The ground-state spin of Fe₈ as a sulfide-bridged trigonal prism with both ends capped

Sites 1, 5, 6, 7, 8 are Fe²⁺ (s = 2); sites 2, 3, 4 are Fe³⁺ (s = 5/2). H = Σ J Sᵢ·Sⱼ over 15 bonds (model values, cm⁻¹):
J = 300 on 2–3, 2–4, 3–4
J = 200 on 1–2, 1–3, 1–4
J = 100 on 2–5, 3–6, 4–7, 5–6, 5–7, 5–8, 6–7, 6–8, 7–8
Without diagonalizing, which total spin from 1/2 to 35/2 has the least energy E(S)? M is the total Sᶻ.

Bounds, including those in the coupled state's steps, are rounded outwards (lower ones down, upper ones up). Differences and the percentage come from the printed bounds.

Lieb–Mattis fails on the loop 1–2–3–1, with its 3 antiferromagnetic bonds. A best collinear state turns 3, 4, 5, 8 down and frustrates 1–2, 3–4, 5–8, 6–7, for an energy −12525 + 2×3675 = −5175 and |M| = 1/2.

S(A) sums the spins on the sites A, and a ⊗ b → c gives the sizes of two spins and of their sum. In a coupled state Sᵢ acts as gᵢS(A) (projection theorem), with g = 1 at first. Joining A to B adds the energy K times the product S(A)·S(B), where K = Σ J gᵢgⱼ over the bonds between them:
  Align S(1,7) to 4: g = 1/2.
  Align S(2,6) to 9/2: g = 4/9 for s = 2 and 5/9 for s = 5/2.
  S(2,6) with S₅, 9/2 ⊗ 2 → 5/2: product (8.75 − 24.75 − 6)/2 = −11, K = 100×(5/9) + 100×(4/9) = 100, energy −1100; g scales by (24.75 − 11)/8.75 = 11/7 and −4/7.
  S(2,5,6) with S₃, 5/2 ⊗ 5/2 → 1: product (2 − 8.75 − 8.75)/2 = −7.75, K = 300×(55/63) + 100×(44/63) = 20900/63, energy < −2571.03; g scales by 1/2 and 1/2.
  S(1,7) with S₈, 4 ⊗ 2 → 2: product (6 − 20 − 6)/2 = −10, K = 100×(1/2) = 50, energy −500; g scales by (20 − 10)/6 = 5/3 and −2/3.
  S(1,7,8) with S(2,3,5,6), 2 ⊗ 1 → 3: product (12 − 6 − 2)/2 = 2, K = 200×(55/126)×(5/6) + 200×(1/2)×(5/6) + 100×(−2/7)×(5/6) + 100×(22/63)×(5/6) + 100×(−2/3)×(−2/7) + 100×(−2/3)×(22/63) = 1100/7, energy 2200/7; g scales by (6 + 2)/12 = 2/3 and 1/3.
  S(1,2,3,5,6,7,8) with S₄, 3 ⊗ 5/2 → 1/2: product (0.75 − 12 − 8.75)/2 = −10, K = 200×(5/9) + 300×(55/378) + 300×(1/6) + 100×(5/9) = 16400/63, energy < −2603.17.
So min E ≤ −1100 − 2571.03 − 500 + 2200/7 − 2603.17 < −6459.9, with S = 1/2. A matrix-product state certifies E(1/2) ≤ −6718. Any sector with a lower bound above that is out.

Split H − 400M into solvable pieces, whose minima add up to a lower bound. M′ is a piece's own M:
  100 S₂·S₅ is least at 5/2 ⊗ 2 → 1/2: 100×(−7) = −700; likewise S₃·S₆ and S₄·S₇
  50 S(2,3,4)² is least at spin 1/2: 50×0.75 = 37.5
  100 S(1,2,3,4)² − 400M′ is least at spin 3/2: 100×3.75 − 400×(3/2) = −225
  50 S(5,6,7,8)² − 400M′ is least at spin 3: 50×12 − 400×3 = −600
Bonds in several pieces get their full J: 200 + 100 = 300 on 2–3 (and bonds equivalent by symmetry). The pieces' fields total 400 on every site. Subtract the squares' s(s+1) terms, 5737.5. The sum is −3×700 + 37.5 − 225 − 600 − 5737.5 = −8625, so at M = S, E(S) ≥ −8625 + 400S. That reaches −6718 at S ≈ 4.77, and excludes S ≥ 11/2.

A moment bound minimizes ⟨H⟩ requiring only ⟨O†O⟩ ≥ 0 for spin polynomials O of a given degree (at degree 3, scalars and vectors on connected sites), and that S² acts as S(S+1) in the moments used. Optimality adds two facts about a sector's lowest state: ⟨[H, Sᵢ·Sⱼ×Sₖ]⟩ = 0, and ⟨[O, [H, O]]⟩ ≥ 0 for O = Σ c Sᵢ·Sⱼ. Certified bounds on E(S) (costs are for S = 1/2), with a dash where one wasn't run:
S | multiplets | degree 1 (9 moments, <0.1 s) ≥ | degree 2 (100, 0.1 s) ≥ | + optimality (100, 0.2 s) ≥ | + degree 3 (556, 1 s) ≥ | trial ≤
1/2 | 2900 | −7683.8 | −6869.9 | −6838.7 | −6761.9 | −6718.0
3/2 | 5409 | −7613.2 | −6805.3 | −6775.2 | −6696.2 | −6646.1
5/2 | 7221 | −7495.0 | −6685.9 | – | – | –
7/2 | 8170 | −7326.3 | −6491.2 | – | – | –
9/2 | 8250 | −7062.1 | −6181.6 | – | – | –
The spins not listed are already excluded.

Degree 1 removes none; degree 2 removes S = 5/2, 7/2 and 9/2; optimality removes none; degree 3 removes S = 3/2. E(1/2) is enclosed to 43.9 cm⁻¹ (0.65% of 6718). So the ground state has S = 1/2, as the collinear state suggests. The lowest level of another spin lies between −6696.2 + 6718 = 21.8 and −6646.1 + 6761.9 = 115.8 cm⁻¹ higher.

Uncertified, symmetrized ⟨Sᵢ·Sⱼ⟩ at S = 1/2 in the last relaxation (trial state in brackets), for one bond of each symmetry class: −1.43 (−1.36) on 1–2, −3.50 (−3.54) on 2–3, −5.58 (−5.48) on 2–5, −1.83 (−1.87) on 5–6, −1.78 (−1.72) on 5–8.